# Decoupling the two spins with squares of Cholesky vectors: two N–O σ bonds and one lone pair of the molecule H₄N₂O (SMILES NON) with its N1–O–N3 angle at 100°

The molecule H₄N₂O (SMILES NON, with its heavy atoms numbered from the left), with its N1–O–N3 angle set to 100°. Bond lengths in Å: N1–O 1.39; O–N3 1.44. We keep 6 electrons in 5 localized RHF/6-31G* orbitals, and freeze the other 20. Filled in the mean field: 1 = σ(N1–O), 2 = σ(O–N3), 3 = p(O). Empty: 4 = σ*(O–N3), 5 = σ*(N1–O). The exchange integrals (pq|pq) listed below are rounded up, to keep the repulsion positive.

H = Σ h_pq E_pq + ½ Σ (pq|rs) (E_pq E_rs − δ_qr E_ps), where E_pq = a†_p↑ a_q↑ + a†_p↓ a_q↓. It is defined by these rounded integrals, in units of 5 millihartree, with h_pq = h_qp and (pq|rs) = (qp|rs) = (rs|pq). Any others are zero.
h11 = −792, h22 = −762, h33 = −739, h44 = −564, h55 = −559, h12 = −51, h14 = −10, h15 = 125, h24 = −130, h25 = 9, h45 = −1
(11|11) = 162, (11|22) = 103, (11|33) = 125, (11|44) = 97, (11|55) = 145, (22|22) = 154, (22|33) = 121, (22|44) = 139, (22|55) = 95, (33|33) = 158, (33|44) = 113, (33|55) = 114, (44|44) = 138, (44|55) = 91, (55|55) = 143
(12|12) = 6, (13|13) = 10, (14|14) = 4, (15|15) = 41, (23|23) = 8, (24|24) = 41, (25|25) = 4, (34|34) = 6, (35|35) = 6, (45|45) = 4
(11|12) = 6, (11|14) = 2, (11|15) = −11, (11|24) = 28, (11|25) = −6, (22|12) = 7, (22|14) = 6, (22|15) = −26, (22|24) = 10, (22|25) = −1, (22|45) = −1, (33|12) = 4, (33|14) = 1, (33|15) = −35, (33|24) = 37, (33|45) = 3, (44|12) = 4, (44|14) = 4, (44|15) = −25, (44|24) = 2, (55|12) = 3, (55|15) = −1, (55|24) = 26, (55|25) = −4, (55|45) = 1
(12|14) = 4, (12|15) = −3, (12|24) = 2, (12|25) = −4, (12|45) = −4, (13|23) = 3, (13|34) = 2, (13|35) = −6, (14|15) = −1, (14|24) = −1, (14|25) = −3, (14|45) = −3, (15|24) = −15, (15|25) = −1, (15|45) = −1, (23|34) = 6, (23|35) = −2, (24|25) = −1, (24|45) = 2, (25|45) = 3, (34|35) = −1

Proved bounds are rounded outwards, and the gaps between them come from the printed numbers. Means, estimates and other approximate numbers below are rounded one at a time, so a list of them can miss its exact total in the last digit, and one that shows as zero may just be small. The bounds and gains that are used to compare choices come from unrounded coefficients, so a proof with rounded ones can differ from them. Choices that are combined are tuned again together, so their gains do not simply add.

The aim is to bound the lowest energy E of 6 electrons from below. Every level has a state with three electrons of each spin. One spin then has 10 states, against 100 for both together. So the plan is to pay for the repulsion between opposite spins with squares, and to solve what is left for each spin exactly.

## A trial state

H is small enough to diagonalize numerically, so we use the ground state and its energy to choose a short trial state, allowing up to seven configurations and 26 determinants in all. For an upper bound, mix these configurations, where |↑↓220⟩ means a†_1↑ a†_2↓ a†_3↑ a†_3↓ a†_4↑ a†_4↓ acting on the vacuum, and so on:
φ1 = |22200⟩
φ2 = |20220⟩
φ3 = |02202⟩
φ4 = |↑↑2↓↓⟩ − 2|↑↓2↑↓⟩ + |↑↓2↓↑⟩ + |↓↑2↑↓⟩ − 2|↓↑2↓↑⟩ + |↓↓2↑↑⟩
φ5 = |00222⟩
φ6 = |↑↓220⟩ − |↓↑220⟩
φ7 = |22020⟩
The determinant |22200⟩ has the energy −2·792 − 2·762 − 2·739 + 162 + 154 + 158 + 4·103 + 4·125 + 4·121 − 2·6 − 2·10 − 2·8 = −2764. By the Slater–Condon rules, the lower triangle of ⟨φi|H + 2764|φj⟩ is
φ1: 0
φ2: 41, 332
φ3: 41, 0, 383
φ4: −90, −66, −66, 4692
φ5: 0, 41, 41, −90, 719
φ6: 2, −62, 0, −36, −2, 700
φ7: 6, 8, 0, 0, 0, −6, 236
Take ψ = 200 φ1 − 24 φ2 − 21 φ3 + 3 φ4 + 3 φ5 − 2 φ6 − 4 φ7. Then ⟨ψ|H + 2764|ψ⟩ = −440716 and ⟨ψ|ψ⟩ = 41158, so E ≤ −2764 − 440716/41158 ≤ −2774.70.

## The repulsion between the spins

For one spin, let δn1 be the occupation of orbital 1 less its value in φ1, let T12 = a†_1 a_2 + a†_2 a_1, and so on, and let X_pq be δn_p for p = q and T_pq for p < q. Then
H = −1172 + H↑ + H↓ + C, with C = Σ (pq|rs) X_pq↑ X_rs↓.
Here H↑ has all the terms that act only on up electrons, along with the mean field of the down electrons in φ1, and likewise H↓. Eliminate δn5, since the δn add up to zero, and factorize C by Cholesky's method, each time taking the largest remaining diagonal element among the T that excite φ1. With the vectors rounded, and their weights lowered to keep the rest positive,
C = 40.5 L1↑ L1↓ + 35.1 L2↑ L2↓ + 5.9 L3↑ L3↓ + 5.8 L4↑ L4↓ + 3.9 L5↑ L5↓ + 1.5 L6↑ L6↓ + C′
L1 = T15 − 0.24 δn1 − 0.61 δn2 − 0.83 δn3 − 0.59 δn4 − 0.07 T12 − 0.02 T14 − 0.37 T24 − 0.02 T25 − 0.02 T45
L2 = T24 − 0.05 δn1 − 0.71 δn2 − 0.04 δn3 − 0.93 δn4 + 0.03 T12 − 0.04 T14 − 0.04 T25 + 0.05 T45
L3 = T34 + 0.33 T13 + T23 − 0.17 T35
L4 = T35 − 0.97 T13 − 0.17 T23
L5 = T14 + 0.44 δn1 + 1.15 δn2 + 0.07 δn3 + 0.56 δn4 + 1.01 T12 − 0.05 T15 + 0.03 T24 − 0.78 T25 − 0.75 T45
L6 = T25 − 0.6 δn1 + 3.22 δn2 + 2.24 δn3 + 2.52 δn4 − 0.61 T12 − 0.02 T14 − 0.22 T15 + 0.13 T24 + 0.5 T45
Exact elimination shows that the matrix of C′ is positive too, so C′ is a sum of more such terms.

## The plain squares

The square (L↑ + L↓)² shows that L↑ L↓ ≥ −½ L↑² − ½ L↓². Using this for every term cancels the repulsion within each spin too, and leaves each spin the one-electron operator
F = −847 − 123.5 δn1 − 112.5 δn2 − 25 δn3 + 37.5 δn4 + 50 δn5 − 24 T12 + 3.5 T14 − 6.5 T15 + 7.5 T24 − T25 + 4 T45
Its lowest eigenvalue, rounded down and checked in exact arithmetic, gives Onsager's bound, E ≥ −1172 − 2·847.66 = −2867.32, which is about 92.62 below the upper bound. In φ1, each T_ia from a filled to an empty orbital has ⟨T_ia²⟩ = 1, so these squares have the mean Σ (ia|ia) = 4 + 41 + 41 + 4 + 6 + 6 = 102.

## Squares that nearly vanish

Let A be the anti-Hermitian partner of L, with a†_i a_a − a†_a a_i in place of each such T_ia, and no other terms. Then L + A annihilates φ1. For any w > 0 and any y,
w |L↑ + y A↑ + L↓/4w|² = ½ L↑ L↓ + w |L↑ + y A↑|² + L↓²/16w,
where |B|² = B†B, and the same square with the spins exchanged pays for the other half. The plain square has w = ¼ and y = 0. With y near 1, a larger w lowers φ1 less, but lowers the state that L excites more. Suppose that L has the weight K, and that the state excited by its first T lies Δ above φ1 in F. If nothing else mattered, the best values would be w = √(Δ² + K²)/4K and y = Δ/√(Δ² + K²), and would raise the bound by K + Δ − √(Δ² + K²).

That estimate takes each vector alone, and ignores all other states and terms. The last column is what each really adds to those above it, with every w and y tuned (computed, not proved).

| vector | K | Δ | estimated w | estimated gain | computed gain |
| --- | --- | --- | --- | --- | --- |
| L1 | 40.5 | 173.5 | 1.1 | 35.84 | 37.32 |
| L2 | 35.1 | 150 | 1.1 | 31.05 | 26.99 |
| L3 | 5.9 | 62.5 | 2.7 | 5.62 | 6.82 |
| L4 | 5.8 | 75 | 3.2 | 5.58 | 5.54 |
| L5 | 3.9 | 161 | 10.3 | 3.85 | 5.51 |
| L6 | 1.5 | 162.5 | 27.1 | 1.49 | 1.24 |

Treat L1, L2, L3, L4, L5 and L6, and keep the plain squares for the rest. Each spin is then left with the matrix F − Σ K (w |L + y A|² + L²/16w − ½ L²). Rounding can spoil the best w and y, so for a proof we tune them three times, with different safety margins, and keep the best rounded set.
Tuning gives (w, y) = (0.76, 0.9) for L1, (w, y) = (0.71, 0.97) for L2, (w, y) = (0.64, 1.02) for L3, (w, y) = (0.76, 1.01) for L4, (w, y) = (0.83, 1.13) for L5 and (w, y) = (0.53, 1.04) for L6. With one spin's occupations written in a row, the lowest diagonal elements of its matrix are then about
11100: −805.6, 11010: −793.3, 10110: −778.5, 11001: −784.6, 01101: −754.7, 10011: −773.6, 01011: −761.3, 00111: −743.5
Its lowest eigenvector has a weight of about 0.98 on the mean field, and its lowest eigenvalue is at least −806. So E ≥ −1172 − 2·806 = −2784.

The lower bound is at most 9.30 below the upper bound. Evaluating each nonnegative part in ψ shows where that slack lies.

| part | slack |
| --- | --- |
| the squares for L1 | 1.04 |
| the squares for L2 | 1.06 |
| the squares for L3 | 1.12 |
| the squares for L4 | 1.06 |
| the squares for L5 | 1.10 |
| the squares for L6 | 0.41 |
| the plain squares for the rest of C | 1.53 |
| each spin's matrix, above its lowest eigenvalue | 1.98 |

We also tried measuring each X in the squares from a new centre, found by a numerical search. A proof with the new centres raises the bound by only about 0.70, so keep the simpler one.

## Result

So −2784.00 ≤ E ≤ −2774.70 is proved for this Hamiltonian. The window is 9.30 wide (about 47 millihartree), against the 10.7 by which the upper bound lies below the mean-field determinant. Diagonalizing in floating point gives E ≈ −2775.04, which isn't part of the proof.

# The same method for 6 electrons in 5 orbitals of the molecule H₄N₂O (SMILES NON) with its N1–O–N3 angle at 160°

The molecule H₄N₂O (SMILES NON, with its heavy atoms numbered from the left), with its N1–O–N3 angle set to 160°. Bond lengths in Å: N1–O 1.39; O–N3 1.44. We keep 6 electrons in 5 localized RHF/6-31G* orbitals, and freeze the other 20. Filled in the mean field: 1 = σ(N1–O), 2 = σ(N1–O–N3), 3 = p(O). Empty: 4 = σ*(O–N3), 5 = σ*(N1–O). The exchange integrals (pq|pq) listed below are rounded up, to keep the repulsion positive.

H = Σ h_pq E_pq + ½ Σ (pq|rs) (E_pq E_rs − δ_qr E_ps), where E_pq = a†_p↑ a_q↑ + a†_p↓ a_q↓. It is defined by these rounded integrals, in units of 10 millihartree, with h_pq = h_qp and (pq|rs) = (qp|rs) = (rs|pq). Any others are zero.
h11 = −424, h22 = −360, h33 = −364, h44 = −266, h55 = −266, h14 = −40, h15 = 48, h24 = 55, h25 = 46, h45 = −8
(11|11) = 76, (11|22) = 61, (11|33) = 68, (11|44) = 56, (11|55) = 61, (22|22) = 61, (22|33) = 58, (22|44) = 58, (22|55) = 55, (33|33) = 77, (33|44) = 54, (33|55) = 55, (44|44) = 71, (44|55) = 40, (55|55) = 73
(12|12) = 14, (13|13) = 11, (14|14) = 8, (15|15) = 11, (23|23) = 3, (24|24) = 15, (25|25) = 12, (34|34) = 3, (35|35) = 3, (45|45) = 3
(11|12) = 2, (11|14) = 11, (11|15) = −13, (11|24) = −12, (11|25) = −9, (11|45) = 4, (22|12) = −2, (22|14) = 4, (22|15) = −5, (22|24) = −6, (22|25) = −7, (22|45) = 4, (33|14) = 10, (33|15) = −12, (33|24) = −14, (33|25) = −12, (33|45) = 6, (44|12) = −12, (44|14) = 3, (44|15) = −6, (44|24) = 3, (44|25) = −11, (44|45) = 3, (55|12) = 13, (55|14) = 4, (55|15) = −3, (55|24) = −13, (55|25) = 3, (55|45) = 3
(12|14) = −3, (12|15) = −1, (12|24) = −4, (12|25) = 5, (13|34) = 3, (13|35) = −4, (14|15) = −3, (14|24) = −7, (14|25) = −3, (14|45) = 1, (15|24) = 3, (15|25) = 8, (15|45) = −2, (23|34) = −2, (23|35) = −1, (24|25) = 2, (24|45) = −4, (25|45) = −3

The aim is to bound the lowest energy E of 6 electrons from below. Every level has a state with three electrons of each spin. One spin then has 10 states, against 100 for both together.

## A trial state

H is small enough to diagonalize numerically, so we use the ground state and its energy to choose a short trial state, allowing up to seven configurations and 26 determinants in all. For an upper bound, mix these configurations, where |↑↓202⟩ means a†_1↑ a†_2↓ a†_3↑ a†_3↓ a†_5↑ a†_5↓ acting on the vacuum, and so on:
φ1 = |22200⟩
φ2 = |20220⟩
φ3 = |20202⟩
φ4 = |↑↓202⟩ − |↓↑202⟩
φ5 = |↑↓220⟩ − |↓↑220⟩
φ6 = |02202⟩
φ7 = 2|↑↑2↓↓⟩ − |↑↓2↑↓⟩ − |↑↓2↓↑⟩ − |↓↑2↑↓⟩ − |↓↑2↓↑⟩ + 2|↓↓2↑↑⟩
The determinant |22200⟩ has the energy −2·424 − 2·360 − 2·364 + 76 + 61 + 77 + 4·61 + 4·68 + 4·58 − 2·14 − 2·11 − 2·3 = −1390. By the Slater–Condon rules, the lower triangle of ⟨φi|H + 1390|φj⟩ is
φ1: 0
φ2: 15, 174
φ3: 12, 3, 194
φ4: −16, 0, 40, 464
φ5: 14, −30, 0, 6, 444
φ6: 11, 0, 14, 32, 0, 257
φ7: 36, 18, 18, −30, 30, 18, 2520
Take ψ = 200 φ1 − 18 φ2 − 13 φ3 + 8 φ4 − 7 φ5 − 9 φ6 − 2 φ7. Then ⟨ψ|H + 1390|ψ⟩ = −169489 and ⟨ψ|ψ⟩ = 40848, so E ≤ −1390 − 169489/40848 ≤ −1394.14.

## The repulsion between the spins

For one spin, let δn1 be the occupation of orbital 1 less its value in φ1, let T12 = a†_1 a_2 + a†_2 a_1, and so on, and let X_pq be δn_p for p = q and T_pq for p < q. Then
H = −588 + H↑ + H↓ + C, with C = Σ (pq|rs) X_pq↑ X_rs↓.
Eliminate δn5, since the δn add up to zero, and factorize C by Cholesky's method, each time taking the largest remaining diagonal element among the T that excite φ1. With the vectors rounded, and their weights lowered to keep the rest positive,
C = 14.8 L1↑ L1↓ + 11.6 L2↑ L2↓ + 5.4 L3↑ L3↓ + 4.3 L4↑ L4↓ + 2.9 L5↑ L5↓ + 2.9 L6↑ L6↓ + C′
L1 = T24 + 0.07 δn1 + 0.47 δn2 − 0.07 δn3 + 1.07 δn4 − 0.27 T12 − 0.47 T14 + 0.2 T15 + 0.13 T25 − 0.27 T45
L2 = T25 − 1.03 δn1 − 0.93 δn2 − 1.27 δn3 − 1.37 δn4 + 0.47 T12 − 0.18 T14 + 0.65 T15 + 0.01 T24 − 0.21 T45
L3 = T15 − 0.44 δn1 + 0.66 δn2 + 0.14 δn3 + 0.76 δn4 − 0.68 T12 − 0.05 T14 − 0.01 T24 + 0.01 T25 + 0.07 T45
L4 = T14 + 1.2 δn1 + 0.35 δn2 + 0.67 δn3 + 0.87 δn4 − 0.94 T12 − 0.01 T24 − 0.3 T45
L5 = T34 + T13 − 0.67 T23
L6 = T35 − 1.33 T13 − 0.33 T23
Exact elimination shows that the matrix of C′ is positive too, so C′ is a sum of more such terms.

## The plain squares

The square (L↑ + L↓)² shows that L↑ L↓ ≥ −½ L↑² − ½ L↓². Using this for every term cancels the repulsion within each spin too, and leaves each spin the one-electron operator
F = −427 − 74 δn1 − 52.5 δn2 − 6.5 δn3 + 20 δn4 + 25 δn5 − 0.5 T12 + 4.5 T14 − 5 T15 − 3.5 T24 − 5 T25 + 17.5 T45
Its lowest eigenvalue, rounded down and checked in exact arithmetic, gives Onsager's bound, E ≥ −588 − 2·427.97 = −1443.94, which is about 49.80 below the upper bound. In φ1, each T_ia from a filled to an empty orbital has ⟨T_ia²⟩ = 1, so these squares have the mean Σ (ia|ia) = 8 + 11 + 15 + 12 + 3 + 3 = 52.

## Squares that nearly vanish

The last column is what each really adds to those above it, with every w and y tuned (computed, not proved).

| vector | K | Δ | estimated w | estimated gain | computed gain |
| --- | --- | --- | --- | --- | --- |
| L1 | 14.8 | 72.5 | 1.2 | 13.30 | 15.45 |
| L2 | 11.6 | 77.5 | 1.7 | 10.74 | 12.03 |
| L3 | 5.4 | 99 | 4.6 | 5.25 | 4.17 |
| L4 | 4.3 | 94 | 5.5 | 4.20 | 2.70 |
| L5 | 2.9 | 26.5 | 2.3 | 2.74 | 0.21 |
| L6 | 2.9 | 31.5 | 2.7 | 2.77 | 0.22 |

Treat L1, L2, L3 and L4, and keep the plain squares for the rest.
Tuning gives (w, y) = (0.43, 0.96) for L1, (w, y) = (0.47, 1) for L2, (w, y) = (0.72, 1.06) for L3 and (w, y) = (0.76, 0.99) for L4. With one spin's occupations written in a row, the lowest diagonal elements of its matrix are then about
11100: −410.1, 11010: −394.4, 10110: −373.2, 01110: −351.1, 11001: −390.1, 10101: −369.1, 01101: −351.6, 10011: −363.9
Its lowest eigenvector has a weight of about 0.00 on the mean field, and its lowest eigenvalue is at least −410.81. So E ≥ −588 − 2·410.81 = −1409.62.

The lower bound is at most 15.48 below the upper bound.

| part | slack |
| --- | --- |
| the squares for L1 | 2.45 |
| the squares for L2 | 2.01 |
| the squares for L3 | 0.71 |
| the squares for L4 | 0.84 |
| the plain squares for the rest of C | 6.72 |
| each spin's matrix, above its lowest eigenvalue | 2.74 |
| rounding of the total and of the rows above | 0.01 |

## Recentring

Each spin can now move away from the mean field without paying for the repulsion between the two spins' displacements. To make it pay, measure each X from a new centre x. Then
C = Σ (pq|rs) [(X↑ − x)_pq (X↓ − x)_rs + x_pq (X↑ + X↓ − x)_rs].
Treat the first term as before, with the same A, and give each spin its own linear term and half of the constant. The best centres are the means of the X in the lowest state, or mixture of states, that results.

In the present eigenvector, the largest means are about −1.00 for δn3, 0.57 for δn4 and −0.99 for T45. With every vector treated, and the centres tuned to suit, going back to the plain square would lose about 0.98 for L5 and 1.17 for L6 (computed, not proved). So treat L5 and L6 too. For that choice, a numerical search leads to the centres −0.01 for δn2, −0.18 for δn3, 0.11 for δn4, 0.08 for δn5, −0.02 for T15, −0.11 for T24, −0.02 for T25 and −0.18 for T45.
Tuning gives (w, y) = (0.56, 0.91) for L1, (w, y) = (0.66, 0.96) for L2, (w, y) = (0.97, 0.99) for L3, (w, y) = (0.96, 0.93) for L4, (w, y) = (0.33, 0.72) for L5 and (w, y) = (0.34, 0.8) for L6. With one spin's occupations written in a row, the lowest diagonal elements of its matrix are then about
11100: −407.7, 11010: −391.9, 10110: −380.5, 11001: −387.8, 10101: −378.8, 01101: −360.4, 10011: −376.2, 01011: −360.7
Its lowest eigenvector has a weight of about 0.99 on the mean field, and its lowest eigenvalue is at least −408.09. So E ≥ −588 − 2·408.09 = −1404.18.

The lower bound is at most 10.04 below the upper bound.

| part | slack |
| --- | --- |
| the squares for L1 | 1.58 |
| the squares for L2 | 1.21 |
| the squares for L3 | 0.50 |
| the squares for L4 | 0.77 |
| the squares for L5 | 1.27 |
| the squares for L6 | 1.17 |
| the plain squares for the rest of C | 1.81 |
| each spin's matrix, above its lowest eigenvalue | 1.72 |
| rounding of the total and of the rows above | 0.01 |

## Result

So −1404.18 ≤ E ≤ −1394.14 is proved for this Hamiltonian. The window is 10.04 wide (about 100 millihartree), against the 4.14 by which the upper bound lies below the mean-field determinant. Diagonalizing in floating point gives E ≈ −1394.75, which isn't part of the proof.

# The same method for 6 electrons in 5 orbitals of the molecule H₄N₂O (SMILES NON) with its N1–O–N3 angle at 180°

The molecule H₄N₂O (SMILES NON, with its heavy atoms numbered from the left), with its N1–O–N3 angle set to 180°. Bond lengths in Å: N1–O 1.39; O–N3 1.44. We keep 6 electrons in 5 localized RHF/6-31G* orbitals, and freeze the other 20. Filled in the mean field: 1 = σ(O–N3), 2 = σ(N1–O–N3), 3 = p(O). Empty: 4 = σ*(O–N3), 5 = σ*(N1–O). The exchange integrals (pq|pq) listed below are rounded up, to keep the repulsion positive.

H = Σ h_pq E_pq + ½ Σ (pq|rs) (E_pq E_rs − δ_qr E_ps), where E_pq = a†_p↑ a_q↑ + a†_p↓ a_q↓. It is defined by these rounded integrals, in units of 5 millihartree, with h_pq = h_qp and (pq|rs) = (qp|rs) = (rs|pq). Any others are zero.
h11 = −865, h22 = −719, h33 = −723, h44 = −514, h55 = −523, h12 = −18, h14 = −85, h15 = 69, h24 = 100, h25 = 108, h45 = −26
(11|11) = 143, (11|22) = 123, (11|33) = 140, (11|44) = 114, (11|55) = 111, (22|22) = 122, (22|33) = 115, (22|44) = 106, (22|55) = 118, (33|33) = 152, (33|44) = 104, (33|55) = 109, (44|44) = 144, (44|55) = 76, (55|55) = 148
(12|12) = 29, (13|13) = 27, (14|14) = 18, (15|15) = 14, (23|23) = 6, (24|24) = 25, (25|25) = 30, (34|34) = 6, (35|35) = 6, (45|45) = 5
(11|12) = −2, (11|14) = 21, (11|15) = −15, (11|24) = −22, (11|25) = −27, (11|45) = 14, (22|12) = 6, (22|14) = 8, (22|15) = −8, (22|24) = −15, (22|25) = −12, (22|45) = 9, (33|12) = 2, (33|14) = 23, (33|15) = −19, (33|24) = −24, (33|25) = −27, (33|45) = 13, (44|12) = −25, (44|14) = 5, (44|15) = −2, (44|24) = 10, (44|25) = −25, (44|45) = 7, (55|12) = 26, (55|14) = 7, (55|15) = −8, (55|24) = −26, (55|25) = 7, (55|45) = 7
(12|14) = −6, (12|15) = −9, (12|24) = −11, (12|25) = 8, (13|23) = 2, (13|34) = 8, (13|35) = −8, (14|15) = −1, (14|24) = −15, (14|25) = −7, (14|45) = 5, (15|24) = 6, (15|25) = 13, (15|45) = −4, (23|34) = −2, (23|35) = −3, (24|25) = 4, (24|45) = −7, (25|45) = −9, (34|35) = −1

The aim is to bound the lowest energy E of 6 electrons from below. Every level has a state with three electrons of each spin. One spin then has 10 states, against 100 for both together.

## A trial state

H is small enough to diagonalize numerically, so we use the ground state and its energy to choose a short trial state, allowing up to seven configurations and 26 determinants in all. For an upper bound, mix these configurations, where |↑↓220⟩ means a†_1↑ a†_2↓ a†_3↑ a†_3↓ a†_4↑ a†_4↓ acting on the vacuum, and so on:
φ1 = |22200⟩
φ2 = |20202⟩
φ3 = |20220⟩
φ4 = |↑↓220⟩ − |↓↑220⟩
φ5 = 2|↑↑2↓↓⟩ − |↑↓2↑↓⟩ − |↑↓2↓↑⟩ − |↓↑2↑↓⟩ − |↓↑2↓↑⟩ + 2|↓↓2↑↑⟩
φ6 = |↑↓202⟩ − |↓↑202⟩
φ7 = |02220⟩
The determinant |22200⟩ has the energy −2·865 − 2·719 − 2·723 + 143 + 122 + 152 + 4·123 + 4·140 + 4·115 − 2·29 − 2·27 − 2·6 = −2809. By the Slater–Condon rules, the lower triangle of ⟨φi|H + 2809|φj⟩ is
φ1: 0
φ2: 30, 376
φ3: 25, 5, 374
φ4: 30, 0, −106, 954
φ5: 78, 42, 36, 30, 5310
φ6: −26, 42, 0, 10, −30, 1000
φ7: 18, 0, 29, −90, 42, 0, 541
Take ψ = 200 φ1 − 16 φ2 − 14 φ3 − 8 φ4 − 3 φ5 + 6 φ6 − 7 φ7. Then ⟨ψ|H + 2809|ψ⟩ = −317069 and ⟨ψ|ψ⟩ = 40809, so E ≤ −2809 − 317069/40809 ≤ −2816.76.

## The repulsion between the spins

For one spin, let δn1 be the occupation of orbital 1 less its value in φ1, let T12 = a†_1 a_2 + a†_2 a_1, and so on, and let X_pq be δn_p for p = q and T_pq for p < q. Then
H = −1173 + H↑ + H↓ + C, with C = Σ (pq|rs) X_pq↑ X_rs↓.
Eliminate δn5, since the δn add up to zero, and factorize C by Cholesky's method, each time taking the largest remaining diagonal element among the T that excite φ1. With the vectors rounded, and their weights lowered to keep the rest positive,
C = 29.8 L1↑ L1↓ + 24.2 L2↑ L2↓ + 8.2 L3↑ L3↓ + 5.9 L4↑ L4↓ + 5.8 L5↑ L5↓ + 5.2 L6↑ L6↓ + C′
L1 = T25 − 1.13 δn1 − 0.63 δn2 − 1.13 δn3 − 1.07 δn4 + 0.27 T12 − 0.23 T14 + 0.43 T15 + 0.13 T24 − 0.3 T45
L2 = T24 + 0.34 δn1 + 0.55 δn2 + 0.26 δn3 + 1.64 δn4 − 0.49 T12 − 0.58 T14 + 0.18 T15 + 0.01 T25 − 0.24 T45
L3 = T14 + 1.33 δn1 + 0.53 δn2 + 1.44 δn3 + 1.65 δn4 − 1.33 T12 + 0.54 T15 − 0.01 T24 − 0.05 T45
L4 = T34 + 1.33 T13 − 0.33 T23 − 0.17 T35
L5 = T35 − 1.14 T13 − 0.57 T23
L6 = T15 + 0.02 δn1 + 0.63 δn2 − 0.76 δn3 + 0.99 δn4 − 0.83 T12 + 0.01 T14 + 0.03 T25 + 0.21 T45
Exact elimination shows that the matrix of C′ is positive too, so C′ is a sum of more such terms.

## The plain squares

The square (L↑ + L↓)² shows that L↑ L↓ ≥ −½ L↑² − ½ L↓². Using this for every term cancels the repulsion within each spin too, and leaves each spin the one-electron operator
F = −867.5 − 168.5 δn1 − 105 δn2 − 7.5 δn3 + 35 δn4 + 51.5 δn5 − 8 T12 + 9.5 T14 − 6 T15 − 11 T24 − 12 T25 + 38 T45
Its lowest eigenvalue, rounded down and checked in exact arithmetic, gives Onsager's bound, E ≥ −1173 − 2·869.66 = −2912.32, which is about 95.56 below the upper bound. In φ1, each T_ia from a filled to an empty orbital has ⟨T_ia²⟩ = 1, so these squares have the mean Σ (ia|ia) = 18 + 14 + 25 + 30 + 6 + 6 = 99.

## Squares that nearly vanish

The last column is what each really adds to those above it, with every w and y tuned (computed, not proved).

| vector | K | Δ | estimated w | estimated gain | computed gain |
| --- | --- | --- | --- | --- | --- |
| L1 | 29.8 | 156.5 | 1.3 | 26.99 | 28.62 |
| L2 | 24.2 | 140 | 1.5 | 22.12 | 15.92 |
| L3 | 8.2 | 203.5 | 6.2 | 8.03 | 6.95 |
| L4 | 5.9 | 42.5 | 1.8 | 5.49 | 0.60 |
| L5 | 5.8 | 59 | 2.6 | 5.52 | 0.00 |
| L6 | 5.2 | 220 | 10.6 | 5.14 | 2.27 |

Treat L1, L2, L3 and L6, and keep the plain squares for the rest.
Tuning gives (w, y) = (0.33, 1) for L1, (w, y) = (0.29, 1.03) for L2, (w, y) = (0.4, 1.08) for L3 and (w, y) = (0.3, 1.06) for L6. With one spin's occupations written in a row, the lowest diagonal elements of its matrix are then about
11100: −841.3, 11010: −812.0, 10110: −747.6, 01110: −676.4, 11001: −797.7, 10101: −736.9, 01101: −657.7, 10011: −722.5
Its lowest eigenvector has a weight of about 0.00 on the mean field, and its lowest eigenvalue is at least −842.94. So E ≥ −1173 − 2·842.94 = −2858.88.

The lower bound is at most 42.12 below the upper bound.

| part | slack |
| --- | --- |
| the squares for L1 | 8.25 |
| the squares for L2 | 8.97 |
| the squares for L3 | 2.99 |
| the squares for L6 | 2.21 |
| the plain squares for the rest of C | 13.15 |
| each spin's matrix, above its lowest eigenvalue | 6.53 |
| rounding of the total and of the rows above | 0.02 |

## Recentring

Each spin can now move away from the mean field without paying for the repulsion between the two spins' displacements. To make it pay, measure each X from a new centre x.

In the present eigenvector, the largest means are about −1.00 for δn3, 0.60 for δn4 and −0.98 for T45. With every vector treated, and the centres tuned to suit, going back to the plain square would lose about 1.37 for L4 and 1.73 for L5 (computed, not proved). So treat L5 too. For that choice, a numerical search leads to the centres −0.01 for δn2, −0.2 for δn3, 0.11 for δn4, 0.1 for δn5, 0.01 for T14, −0.03 for T15, −0.07 for T24, −0.05 for T25 and −0.2 for T45.
Tuning gives (w, y) = (0.6, 0.94) for L1, (w, y) = (0.54, 0.95) for L2, (w, y) = (0.65, 0.96) for L3, (w, y) = (0.33, 0.75) for L5 and (w, y) = (0.51, 0.97) for L6. With one spin's occupations written in a row, the lowest diagonal elements of its matrix are then about
11100: −833.9, 11010: −801.0, 10110: −775.3, 01110: −687.1, 11001: −792.2, 10101: −769.0, 01101: −670.2, 10011: −761.4
Its lowest eigenvector has a weight of about 0.99 on the mean field, and its lowest eigenvalue is at least −834.57. So E ≥ −1173 − 2·834.57 = −2842.14.

The lower bound is at most 25.38 below the upper bound.

| part | slack |
| --- | --- |
| the squares for L1 | 3.50 |
| the squares for L2 | 3.54 |
| the squares for L3 | 2.02 |
| the squares for L5 | 2.47 |
| the squares for L6 | 1.74 |
| the plain squares for the rest of C | 8.85 |
| each spin's matrix, above its lowest eigenvalue | 3.24 |
| rounding of the total and of the rows above | 0.02 |

## Result

So −2842.14 ≤ E ≤ −2816.76 is proved for this Hamiltonian. The window is 25.38 wide (about 127 millihartree), against the 7.76 by which the upper bound lies below the mean-field determinant. Diagonalizing in floating point gives E ≈ −2817.51, which isn't part of the proof.